Two qubits with antisymmetric exchange, and one mode with transverse coupling

With Pauli matrices X, Y, Z and an untruncated oscillator a, in units of a's quantum,
H = 0.25Z₁ + 0.5Z₂ + X₁Z₂ − Z₁X₂ + a†a + 0.6(X₁ − X₂)(a + a†).
Bound the ground energy E from below, by sums of squares and by constraints on the ground state's moments.

Bounds are rounded outwards (lower ones down, upper ones up). Gaps and percentages come from the printed numbers, unless stated otherwise.

H is real. A Ritz state with up to 12 quanta gives E ≤ −2.6242986, which is S ≈ 0.475 below the uncoupled level at −2.149. Dropping the square A†A with A = 0.6(X₁ − X₂) + a leaves −0.72 + 0.25Z₁ + 0.5Z₂ + 0.72X₁X₂ + X₁Z₂ − Z₁X₂, so E ≥ −2.9863, a gap of 0.76 S.

Any other squares A†A may be dropped too, if what remains acts on the qubits alone. Letting A combine a, a† and qubit operators of the same symmetry gives −2.6386, closing 96% of that gap. Further terms in A, the best pair first, with the runners-up in brackets:
X₂a and X₂a†: −2.62517, 99.8% closed (in their place, the pair with X₁a would reach about −2.62552 and that with X₁X₂a −2.62957).

Pruned and rounded, such a certificate is H = R + Σ Qᵢⱼvᵢ†vⱼ, with Q positive semidefinite and given by its lower triangle:
v = (X₁, Z₁, X₂, iY₂, iX₁Y₂, iY₁X₂, Y₁Y₂, a, a†),
Q = [0.365; 0.016, 0.153; −0.387, −0.239, 0.742; 0.051, 0.045, −0.118, 0.021; 0.175, 0.154, −0.403, 0.067, 0.229; 0.183, 0.161, −0.422, 0.07, 0.238, 0.251; 0.016, 0.153, −0.242, 0.046, 0.156, 0.163, 0.156; 0.539, −0.107, −0.38, 0.039, 0.132, 0.138, −0.108, 0.915; 0.061, 0.107, −0.22, 0.039, 0.132, 0.138, 0.108, 0, 0.085].
Expanding reproduces H's terms with oscillators, here up to adjoints:
X₁a: 0.539 + 0.061 = 0.6
X₂a: −0.38 − 0.22 = −0.6
a†a: 0.915 + 0.085 = 1
Z₁a: −0.107 + 0.107 = 0
iY₂a: −0.039 + 0.039 = 0
iX₁Y₂a: −0.132 + 0.132 = 0
iY₁X₂a: −0.138 + 0.138 = 0
Y₁Y₂a: −0.108 + 0.108 = 0
What remains is R = −2.002 − 0.134X₁ − 0.062(Z₁ + Z₂) + 0.452X₁X₂ + 0.194X₁Z₂ + 0.308Y₁Y₂ − 0.156Z₁X₂ − 0.476Z₁Z₂, whose lowest eigenvalue gives E ≥ −2.67. This short version closes 87% of the first gap.

Allowing every A that is linear in the oscillator is the same as minimizing ⟨H⟩ over moments of degree 2 with all ⟨A†A⟩ ≥ 0, and gives −2.62443. An eigenstate also has ⟨[H, O]⟩ = 0, which that optimum violates. Of the most violated cases, these four gain most, with shares from unrounded bounds:
[H, Y₁Y₂a] = −0.6i(Y₁Z₂ − Z₁Y₂) − 0.5iX₁Y₂a − iY₁X₂a − Y₁Y₂a − 1.2i(Y₁Z₂a² + Y₁Z₂a†a − Z₁Y₂a² − Z₁Y₂a†a) has the mean 0.0016. Imposed alone, it closes under 1% of what is left.
[H, Z₁Z₂a] = −0.6i(Y₁Z₂ − Z₁Y₂) − 2i(Y₁a − Y₂a) − Z₁Z₂a − 1.2i(Y₁Z₂a² + Y₁Z₂a†a − Z₁Y₂a² − Z₁Y₂a†a) has the mean 0.0017. Imposed alone, it closes under 1% of what is left.
[H, X₁X₂a²] = 1.2(X₁a − X₂a) − 2i(Y₁a² − Y₂a²) − 2X₁X₂a² + iX₁Y₂a² + 0.5iY₁X₂a² has the mean 0.0026. Imposed alone, it closes under 1% of what is left.
[H, X₁a] = −0.6 + 0.6X₁X₂ − X₁a + 0.5iY₁a − 2iY₁X₂a has the mean 6.7e-4. Imposed alone, it closes under 1% of what is left.
A ground state has ⟨O†[H, O]⟩ ≥ 0 as well, since O cannot lower its energy. One case limits the fourth moment:
O = a²: ⟨1.2(X₁a†²a − X₂a†²a) + 2a†²a²⟩ ≤ 0.

In the table O runs over the products whose commutator fits the degree, and ⟨Oᵢ†[H, Oⱼ]⟩ is a positive matrix.
constraints | moments | lower bound | gap/S | time
degree 2: squares | 51 | −2.62443 | 2.8e-4 | 10 ms
and [H, O] | 51 | −2.624346 | 1.0e-4 | 20 ms
and O†[H, O] | 51 | −2.624312 | 2.8e-5 | 60 ms
degree 4: squares alone | 125 | −2.62443 | 2.8e-4 | 60 ms
and O†[H, O] for O = a² | 125 | −2.624351 | 1.1e-4 | 50 ms
and [H, O] | 125 | −2.624316 | 3.7e-5 | 60 ms
and O†[H, O] | 125 | −2.6242998* | 2.5e-6 | 0.3 s
*Proved, but the solver was too inaccurate to tell whether these constraints give more.
Squares of degree 4 alone gain nothing, as their quartic terms cannot cancel. The solver's residuals are bounded with the ground state's ‖aᵏψ‖ ≤ 1.2ᵏ, which follows from taking those powers for O. Maximizing ⟨H⟩ under the last row's constraints gives E ≤ −2.6242978 with no trial state.

With ⟨H⟩ held below the Ritz bound, the sixth row encloses these moments of the equal mixture of ground states:
moment | first row's optimum (uncertified) | proved
⟨Z₁⟩ | −0.425 | [−0.4254, −0.4251]
⟨Z₂⟩ | −0.571 | [−0.5712, −0.5710]
⟨X₁Z₂⟩ | −0.779 | [−0.7790, −0.7788]
⟨Z₁X₂⟩ | 0.681 | [0.6812, 0.6813]
⟨X₁a⟩ | −0.614 | [−0.6140, −0.6138]
⟨X₂a⟩ | 0.546 | [0.5457, 0.5459]
⟨a²⟩ | 0.696 | [0.6957, 0.6959]
⟨a†a⟩ | 0.620 | [0.6192, 0.6195]